A one-dimensional cluster A₃B with contact forces

The real line holds three bosons A of mass 4 and one particle B of mass 1. H = Σpᵢ²/2mᵢ + Σgᵢⱼδ(xᵢ − xⱼ) over six pairs (ħ = 1), where g(AA) = −1 and g(AB) = −1. Is A₃B stable, and where is the bottom E of its spectrum?

Decimal bounds, including those on the margin of stability, are rounded outwards (lower ones down, upper ones up). Percentages come from the printed bounds.

A pair of reduced mass μ has the cusp exp(−κ|x|), with κ = −μg: κ(AA) = 1 × 2 = 2 and κ(AB) = 1 × 4/5 = 4/5. So A₂ is bound at −½ × 2 × 1 = −1 and AB is bound at −½ × 4/5 × 1 = −2/5.

Hall–Post: the internal kinetic energy is the sum of the pairs' relative ones with weights (mᵢ + mⱼ)/13, and each weight divides that pair's energy. That gives E ≥ −3 × 1/(8/13) − 3 × (2/5)/(5/13) = −1599/200 = −7.9950.

Barta: E is at least the least Hψ/ψ of any positive ψ. The product ψ of the six cusps cancels every δ, and decays in each gap at the rate a = Σκ of the pairs spanning it. With vᵢ = −∂ᵢ ln ψ/mᵢ, the two orderings up to reflection have
ordering | a | v | Hψ/ψ = −Σ½mv² | probability
AAAB | 24/5, 28/5, 12/5 | −6/5, −1/5, 4/5, 12/5 | −72/25 − 2/25 − 32/25 − 72/25 = −178/25 | 2/3
AABA | 24/5, 28/5, 24/5 | −6/5, −1/5, 4/5, 6/5 | −72/25 − 2/25 − 8/25 − 72/25 = −154/25 | 1/3
The least value, in AAAB, proves E ≥ −178/25 = −7.1200. The probabilities go as 1/Πa, and averaging gives E ≤ −34/5 = −6.8000.

The v need not be a gradient. Squaring ∂ᵢ + mᵢvᵢ proves E ≥ −max Σ½mv² whenever the separation speeds of two neighbours, before and after their exchange, add up to at least −2g: 2 for AA and 2 for AB. The optimum rounds to this, with v reversed and negated in mirror images.
ordering | v | Σ½mv²
AAAB | −1.19, −0.19, 0.81, 2.28 | 6.8158
AABA | −1.24, −0.24, 0.76, 1.29 | 6.8074
In AAAB, for instance, AA has 2 × 1 = 2 and AB has 1.47 + 0.53 = 2 with AABA. Hence E ≥ −6.8158.

For an upper bound, let the rate in a gap depend freely on the two groups that it separates: a = 4.9 for A–A₂B, 2.3 for B–A₃ and 5.6 for A₂–AB.
ordering | probability | v | Σ½mv² | contacts Σga
AAAB | 0.6806 | −1.225, −0.175, 0.825, 2.3 | 7.069 | −4.9 − 5.6 − 2.3 = −12.8
AABA | 0.3194 | −1.225, −0.175, 0.7, 1.225 | 6.309 | −4.9 − 5.6 − 4.9 = −15.4
The unrounded entries give E ≤ −6.8045, and sums of 3, 8 and 24 such functions, with identical particles told apart and then symmetrized, give −6.8068, −6.8078 and −6.8080 (0.53 s).

Against E ≤ −6.8080, relative gaps are 17% for Hall–Post, 4.6% for Barta and 0.078% for the unrounded v, whose bound is −6.8133 (60 ms). Uncertified, the optimum's multipliers (and the trial state) give probability 0.694 (0.683) to AAAB and 0.306 (0.317) to AABA, while ⟨δ⟩ is 2.88 (2.89) for AA and 1.66 (1.65) for AB.

The same bound on the fragments gives thresholds of −4 for B + A₃, at least −2.3385 for A + A₂B and −7/5 for A₂ + AB. So A₃B is stable, by at least 2.8080 and at most 2.8133, against B + A₃.